Ground-state bootstrap of a double well coupled to three harmonic modes

On the whole of ℝ⁴, with ħ = 1, H = ½(p_x² + p_y² + p_z² + p_w²) + V and
  V = 0.25(x² − 1)² + 3(y − x)² + (z − y)² + 2(w − x²)².
Bound the ground energy E₀ on both sides.

Bounds, including derived ones, are rounded outwards (lower ones down, upper ones up). Widths, growth factors and percentages come from the printed numbers, and keep two significant digits.

Expanded, V = 2.25x⁴ − 4x²w + 2.5x² − 6xy + 4y² − 2yz + z² + 2w² + 0.25. The ground state is invariant under (x, y, z) → (−x, −y, −z). The partial derivatives of V are
  V_x = 9x³ − 8xw + 5x − 6y
  V_y = −6x + 8y − 2z
  V_z = −2y + 2z
  V_w = −4x² + 4w
Stationarity, ⟨[H, O]⟩ = 0, gives
  O = xp_x: ⟨p_x²⟩ = 9⟨x⁴⟩ − 8⟨x²w⟩ + 5⟨x²⟩ − 6⟨xy⟩
  O = yp_y: ⟨p_y²⟩ = −6⟨xy⟩ + 8⟨y²⟩ − 2⟨yz⟩
  O = zp_z: ⟨p_z²⟩ = −2⟨yz⟩ + 2⟨z²⟩
  O = wp_w: ⟨p_w²⟩ = −4⟨x²w⟩ + 4⟨w²⟩
  O = p_w: −4⟨x²⟩ + 4⟨w⟩ = 0
  O = xp_y − yp_x: −9⟨x³y⟩ + 8⟨xyw⟩ − 6⟨x²⟩ + 3⟨xy⟩ − 2⟨xz⟩ + 6⟨y²⟩ = 0
So E₀ = ⟨ε⟩, with ε = 6.75x⁴ − 10x²w + 5x² − 12xy + 8y² − 4yz + 2z² + 4w² + 0.25.

Every state has ⟨O†O⟩ ≥ 0, and the ground state also has ⟨O†[H, O]⟩ ≥ 0, as O cannot lower its energy. For O = ∂_x + W, with a polynomial W, these are ⟨P⟩ ≥ 0 and ⟨N⟩ ≥ 0, where
  P = xV_x + W² − W_x, N = ½V_xx − 2WV_x + 0.5|∇W|², and likewise in the other variables.

From below:
  O = ∂_x + 2x − 1.5y − 0.3z: P₁ = 9x⁴ − 8x²w + 9x² − 12xy − 1.2xz + 2.25y² + 0.9yz + 0.09z² − 2
  O = ∂_y − 1.5x + 2.3y − 0.7z: P₂ = 2.25x² − 12.9xy + 2.1xz + 13.29y² − 5.22yz + 0.49z² − 2.3
  O = ∂_z − 0.3x − 0.7y + 1.2z: P₃ = 0.09x² + 0.42xy − 0.72xz + 0.49y² − 3.68yz + 3.44z² − 1.2
  O = ∂_w + 2w − 2x²: P₄ = 4x⁴ − 12x²w + 8w² − 2
  ε − 0.482P₁ − 0.501P₂ − 0.474P₃ − 0.497P₄ + 0.035V_w = 0.424x⁴ − 0.18x²w − 0.64791x² + 0.04782xy − 0.13242xz + 0.02495y² − 0.07426yz + 0.08057z² + 0.024w² + 0.14w + 3.9291
This equals 3.6 + Σ vᵀGv, where the positive pivots of G's Gaussian elimination show that it is a sum of squares:
  v = (w, x², 1), G = [0.024, −0.09, 0.07; −0.09, 0.424, −0.353955; 0.07, −0.353955, 0.3291], pivots ≈ 0.024, 0.087, 0.028
  v = (z, y, x), G = [0.08057, −0.03713, −0.06621; −0.03713, 0.02495, 0.02391; −0.06621, 0.02391, 0.06], pivots ≈ 0.081, 0.0078, 3.0×10⁻⁵
Hence E₀ ≥ 3.6.

Give weight 1 to x and weight 2 to y, z, w and each momentum. Both conditions, for all O up to a total weight, and stationarity, for products of two such O, form a semidefinite program in the moments. Its least and greatest ⟨H⟩ bound E₀, and its duals are checked exactly. The width between the bounds is relative to the zero-point energy, E₀ − min V ≈ 4.21.

constraints | free moments | lower | upper | width | seconds
⟨V⟩ with position moments only | 10 | 0 | none | — | 0.02
weight 2, without ⟨O†[H, O]⟩ ≥ 0 | 8 | 3.69 | none | — | 0.02
weight 2 (10 operators) | 8 | 3.69 | 5.40 | 0.41 | 0.05
weight 3 (18 operators) | 24 | 4.1978 | 4.32 | 0.029 | 0.1
weight 4 (54 operators) | 66 | 4.207429 | 4.207593 | 3.9×10⁻⁵ | 1
weight 5 (90 operators) | 176 | 4.2074955 | 4.2074999 | 1.0×10⁻⁶ | 8

Trial states give E₀ ≤ 4.67 (Hartree product) and E₀ ≤ 4.2074985 (20 oscillator states a variable). The bootstrap's upper bound passes the first at weight 3.

With constraints left out at weight 4, each bound's distance from the opposite end of the best interval, [4.2074955, 4.2074985], grows by the factor in brackets:

restriction | lower | upper
no product of two momenta | 4.2064 (×16) | 4.2092 (×17)
⟨O†O⟩ only without momenta | 3.63 (×8300) | 4.2090 (×15)
⟨O†[H, O]⟩ ≥ 0 only to weight 3, stationarity kept | 4.1993 (×120) | 4.303 (×980)
⟨O†O⟩ only to weight 3 | 4.2064 (×16) | 4.2089 (×14)
no O of weight 4 acts on w | 4.20668 (×12) | 4.2110 (×36)

The same constraints bound other means. The further columns are uncertified.

mean of | certified at weight 4 | a loose optimum at weight 2, without ⟨O†[H, O]⟩ ≥ 0 | Hartree product state
w | [0.31379, 0.31419] | 1.09 | 0.18
x² | [0.31379, 0.31419] | 1.089 | 0.18
y² | [0.35414, 0.35449] | 1.08 | 0.18
z² | [0.51979, 0.52010] | 1.20 | 0.35
w² | [0.39766, 0.39778] | 1.44 | 0.28
xy | [0.19750, 0.19788] | 0.94 | 0 within 10⁻⁴
z²w² | [0.23953, 0.23977] | not fixed | 0.099
y²w² | [0.18896, 0.18923] | not fixed | 0.050
x⁴ | [0.26074, 0.26086] | 1.186 | 0.088

The loose optimum has ⟨x⁴⟩/⟨x²⟩² = 1.00, as if |x| took a single value, while the true ratio is in [2.641, 2.650]. The covariance of x and y is in [0.19750, 0.19788], so they are correlated. A Gaussian with variances 0.17, 0.18, 0.35 and 0.25, centred at (0, 0, 0, 0.17), gives E₀ ≤ 4.670, above the best upper bound by 11% of the zero-point energy.